Weighted cluster bounds for the ionic t–V model on a two-dimensional net with triangles, four-rings and three sites per cell at n = 1/2

Spinless fermions move on an infinite two-dimensional lattice with sites A, B and C in each cell. Each cell's bonds, with the far end's cell offset in brackets, are of four types:
  α: A–B, A–B(1,0)
  β: B–C, B–C(1,1)
  γ: A–A(1,1)
  δ: B–B(1,1)
Coordination numbers are 4 for A, 6 for B, and 2 for C.

  H = Σ_bonds [−t T_ij + V q_i q_j] + Σ_sites ε q_i,

with T_ij = c†_i c_j + h.c. and q_i = n_i − ½. Here t = 1 and V = 1.5; ε = −2 on A; ε = 2 on B and C. There are n = 1/2 fermions per site, or 3/2 per cell, and e is the ground-state energy per site. How well do clusters of 2 to 14 sites bound e from below?

Bounds are rounded outwards (lower ones down, upper ones up), and levels are rounded down unless marked “about”. Unless stated otherwise, gaps and percentages come from the printed numbers.

Single bonds. Sharing each site's terms equally among its bonds writes H − μ Σ q_i, with μ = 1, as a sum of two-site operators h.
  α, 2 per cell (1 = A, 2 = B): h = −T_12 + 1.5 q_1 q_2 − 0.75 q_1 + (1/6) q_2. With N = 0 to 2 fermions the lowest levels are 2/3, −0.375 − (1/24)√697 ≥ −1.4751 and 1/12.
  β, 2 per cell (1 = B, 2 = C): h = −T_12 + 1.5 q_1 q_2 + (1/6) q_1 + 0.5 q_2. The levels are 1/24, −0.375 − (1/6)√37 ≥ −1.3888 and 17/24.
  γ, 1 per cell (1 = A, 2 = A): h = −T_12 + 1.5 q_1 q_2 − 0.75(q_1 + q_2). The levels are 1.125, −1.375 and −0.375.
  δ, 1 per cell (1 = B, 2 = B): h = −T_12 + 1.5 q_1 q_2 + (1/6)(q_1 + q_2). The levels are 5/24, −1.375 and 13/24.
A cell has ⟨Σ q_i⟩ = 0, so e ≥ [2 × (−1.4751) + 2 × (−1.3888) − 1.375 − 1.375]/3 ≥ −2.8260.

Upper bounds come from trial states. Uncorrelated sites, filled at random so as to minimize just the on-site terms, have energy −55/96. A Hartree–Fock state with about equal densities on equivalent sites gives e ≤ −1.1973. Separate strips holding 11/12 of the bonds, in matrix-product states of bond dimension 50, give e ≤ −1.1681. A gap is the distance from a lower bound to −1.1973, relative to the energy −55/96 + 1.1973 ≈ 0.6244 gained over the uncorrelated sites.

Anderson's clusters. Averaging a ground state over the lattice's symmetries keeps its energy and gives equivalent terms equal means. So if a cluster operator h has the same total coefficient, for each type of term, as one cell of H − μ Σ q_i, then 3e = ⟨h⟩, which is at least the lowest level λ of h over all sectors of particle number. Each bound has its own best μ, and a cluster's means refer to a mixture of the lowest states of h with the right density. Several clusters (I, II, …) may share h, and then their λ add. In equal sharing, each of them counts once for every symmetric copy that it has per cell. The table gives the lower bound on e when each total is shared equally, and when the shares are optimized. Sites are named by position, so B10 is site B of cell (1,0).
row | sites | shape | bonds | largest sector | equal weights | optimized | gap | seconds
(a) | B00 B11 C11; A00 B00 A11 | triangle; path | 2β 1δ; 1α 1γ | 3 | −2.1015 | −1.9534 | 121% | <0.1
(b) | A00 B00 B11 C11; A00 B00 A11 B11 | triangle, one dangling site; 4-ring | 1α 2β 1δ; 2α 1γ 1δ | 6 | −1.8288 | −1.6059 | 65% | <0.1
(c) | A00 B00 B11 C11; A00 A11 B11 A22 | triangle, one dangling site; star | 1α 2β 1δ; 1α 2γ | 6 | −1.8649 | −1.6861 | 78% | <0.1
(d) | A00 B00 A11 B11 C11 | triangle, 4-ring | 2α 2β 1γ 1δ | 10 | −1.5218 | −1.5218 | 52% | <0.1
(e) | A00 B00 C00 A11 B11 C11 | triangle, 4-ring, one dangling site | 2α 3β 1γ 1δ | 20 | −1.5152 | −1.4664 | 43% | 0.1
(f) | A00 B00 A11 B11 C11 A22 | triangle, 4-ring, one dangling site | 2α 2β 2γ 1δ | 20 | −1.5641 | −1.5110 | 50% | <0.1
(g) | A00 B00 A11 B11 C11 B22 C22 | two triangles, 4-ring | 2α 4β 1γ 2δ | 35 | −1.5094 | −1.4240 | 36% | 0.2
(h) | A00 B00 A11 B11 C11 B21 A22 | triangle, 4-ring, two dangling sites | 3α 2β 2γ 1δ | 35 | −1.6870 | −1.5108 | 50% | 0.1
(i) | A00 B00 A11 B11 C11 A22 B22 C22 | two triangles, two 4-rings | 3α 4β 2γ 2δ | 70 | −1.4488 | −1.4034 | 33% | 0.1
(j) | A00 B00 A01 A11 B11 C11 B22 C22 | two triangles, 4-ring, one dangling site | 3α 4β 1γ 2δ | 70 | −1.5426 | −1.3170 | 19% | 0.2
(k) | A00 B00 A01 A11 B11 C11 A22 B22 C22 | two triangles, two 4-rings, one dangling site | 4α 4β 2γ 2δ | 126 | −1.4361 | −1.2958 | 16% | 0.2
(l) | A00 B00 A01 A11 B11 C11 A12 A22 B22 C22 | two triangles, three 4-rings | 5α 4β 3γ 2δ | 252 | −1.3811 | −1.2922 | 15% | 0.7
(m) | A00 B00 A01 A11 B11 C11 B21 A22 B22 C22 | two triangles, two 4-rings, two dangling sites | 5α 4β 2γ 2δ | 252 | −1.4676 | −1.2942 | 16% | 0.5
(n) | A00 B00 B10 A11 B11 C11 B21 C21 A22 B22 C22 B32 | three triangles, four 4-rings | 6α 6β 2γ 4δ | 924 | −1.4295 | −1.3456 | 24% | 2
(o) | A00 B00 A01 A11 B11 C11 A12 A22 B22 C22 B33 C33 | three triangles, three 4-rings | 5α 6β 3γ 3δ | 924 | −1.3764 | −1.2810 | 13% | 2
(p) | A00 B00 B10 A11 B11 C11 B21 C21 A22 B22 C22 B32 C32 A33 | four triangles, four 4-rings, one dangling site | 6α 8β 3γ 4δ | 3432 | −1.4121 | −1.3256 | 21% | 5
(q) | A00 A10 B10 A11 B11 A21 B21 C21 A22 A32 B32 C32 B43 C43 | three triangles, four 4-rings, one dangling site | 7α 6β 4γ 3δ | 3432 | −1.4131 | −1.2772 | 13% | 16
With equal weights (f), (h), (j), (m), (n), (p) and (q) each lose to some smaller cluster. Optimized, (j) with 8 sites beats every equal-weight row. At equal size, optimized (j) beats (i), (o) beats (n) and (q) beats (p) despite having fewer bonds.

Number the sites as listed, from 1. Row (a) has bonds β 13 23, δ 12 in I and α 12, γ 13 in II. Its optimized weights, at μ = 2.71, round to
  h on I = −2(T_13 + T_23)/2 − T_12 + 3(q_1 q_3 + q_2 q_3)/2 + 1.5 q_1 q_2 − 0.07(q_1 + q_2)/2 − 0.71 q_3.
  h on II = −2 T_12 − T_13 + 3 q_1 q_2 + 1.5 q_1 q_3 − 4.2 q_1 − 0.51 q_3 − 0.64 q_2.
With 0, 1, 2, … fermions the lowest levels are about 1.51, −2.281, −1.73, 0.73 on I; 3.80, −3.577, −3.579, −1.55 on II. The proved minima give e ≥ [−2.2811 − 3.5795]/3 ≥ −1.9536. A separate certificate, not shown, has less rounded coefficients, and its own minima over all particle numbers give −1.9534.

Row (b) has bonds α 12, β 24 34, δ 23 in I and α 12 34, γ 13, δ 24 in II. Its optimized weights, at μ = 0.57, round to
  h on I = −0.32 T_12 − 1.76 T_24 − 0.24 T_34 + 0.08 T_23 + 2.22 q_1 q_2 + 0.72 q_2 q_4 + 2.28 q_3 q_4 + 1.92 q_2 q_3 − 0.21 q_1 + 0.2 q_2 + 0.56 q_3 + 1.43 q_4.
  h on II = −1.68(T_12 + T_34)/2 − T_13 − 1.08 T_24 + 0.78(q_1 q_2 + q_3 q_4)/2 + 1.5 q_1 q_3 − 0.42 q_2 q_4 − 2.36(q_1 + q_3)/2 + 0.67(q_2 + q_4)/2.
The levels are about 0.79, −2.462, −2.458, −1.81, 2.77 on I; 1.31, −2.08, −2.360, −2.361, −0.38 on II. The proved minima give e ≥ [−2.4616 − 2.3606]/3 = −1.6074. A separate certificate with less rounded coefficients gives −1.6059.

Row (e) has bonds α 12 45, β 23 26 56, γ 14, δ 25. Its optimized weights, at μ = 1.32, round to
  h = −1.58 T_12 − 0.42 T_45 − 0.89 T_23 − 1.02 T_26 − 0.09 T_56 − T_14 − T_25 + 3.06 q_1 q_2 − 0.06 q_4 q_5 + 0.57 q_2 q_3 + 1.67 q_2 q_6 + 0.76 q_5 q_6 + 1.5 q_1 q_4 + 1.5 q_2 q_5 − 2.19 q_1 − 1.13 q_4 + 0.68 q_5 − 0.06 q_3 + 0.74 q_6.
The levels are about 3.23, −2.73, −4.397, −4.399, −4.403, −3.55, 1.27. The proved minimum gives e ≥ −4.4028/3 = −1.4676. A separate certificate with less rounded coefficients gives −1.4664.

Row (k) has bonds α 12 35 45 78, β 26 56 59 89, γ 14 47, δ 25 58. In its certificate, at μ = 1.15, h is the sum over rows of the coefficient times the average of the operators.
operators | equal share | mean at equal shares (uncertified) | optimized coefficient, rounded
T_ij on α bonds, total −2:
  T_12, T_78 | 1/2 | 0.25 | −0.24
  T_35 | 1/4 | 0.37 | −0.78
  T_45 | 1/4 | 0.04 | −0.98
T_ij on β bonds, total −2:
  T_26, T_89 | 1/2 | 0.72 | −0.18
  T_56, T_59 | 1/2 | 0.45 | −1.82
q_i q_j on α bonds, total 3:
  q_1 q_2, q_7 q_8 | 1/2 | −0.08 | 0.34
  q_3 q_5 | 1/4 | −0.09 | 0.93
  q_4 q_5 | 1/4 | −0.02 | 1.73
q_i q_j on β bonds, total 3:
  q_2 q_6, q_8 q_9 | 1/2 | −0.12 | 0.72
  q_5 q_6, q_5 q_9 | 1/2 | −0.05 | 2.28
q_i on A, total −3.15:
  q_1, q_7 | 1/2 | 0.26 | −1.38
  q_3 | 1/4 | 0.44 | −0.06
  q_4 | 1/4 | −0.10 | −1.71
q_i on B, total 0.85:
  q_2, q_8 | 2/3 | −0.12 | 0.29
  q_5 | 1/3 | −0.12 | 0.56
The terms that leave no choice add −(T_14 + T_47)/2 − (T_25 + T_58)/2 + 1.5(q_1 q_4 + q_4 q_7)/2 + 1.5(q_2 q_5 + q_5 q_8)/2 + 0.85(q_6 + q_9)/2.
The levels are about 2.97, −1.43, −3.21, −3.884, −3.887, −3.889, −3.889, −3.53, −3.19, 1.52. The proved minimum gives e ≥ −3.8895/3 = −1.2965. A separate certificate with less rounded coefficients gives −1.2958. Equal weights let ⟨q_3⟩ exceed ⟨q_4⟩ by 0.54, and the optimum brings both to about 0.32.

Reweighting (k) gains 0.1403, or 59% of its gap at equal weights. By the unrounded bounds of separate runs, reweighting only q_i gives 39% of that gain, only q_i q_j gives 25% and only T_ij gives 24%. Reweighting all but q_i gives 53%, all but q_i q_j gives 86% and all but T_ij gives 61%.

The gap 0.0985 of (k) splits among the terms of H by the difference of their uncertified means:
term | coefficient per site | mean in the bound | in the best trial state | part of the gap
T_ij on α bonds | −2/3 | 0.399 | 0.314 | 0.057
T_ij on β bonds | −2/3 | 0.475 | 0.474 | 0.001
T_ij on γ bonds | −1/3 | 0.280 | 0.156 | 0.041
T_ij on δ bonds | −1/3 | 0.268 | 0.298 | −0.010
q_i q_j on α bonds | 1 | −0.084 | −0.070 | 0.014
q_i q_j on β bonds | 1 | −0.050 | −0.027 | 0.023
q_i q_j on γ bonds | 0.5 | 0.075 | 0.125 | 0.025
q_i q_j on δ bonds | 0.5 | −0.020 | −0.007 | 0.007
q_i on A | −2/3 | 0.318 | 0.362 | −0.029
q_i on B | 2/3 | −0.081 | −0.125 | −0.029
q_i on C | 2/3 | −0.236 | −0.238 | −0.001

Result: −1.2772 ≤ e ≤ −1.1973, a gap of 13%. The lower bound comes from row (q), by a separate certificate that is not shown.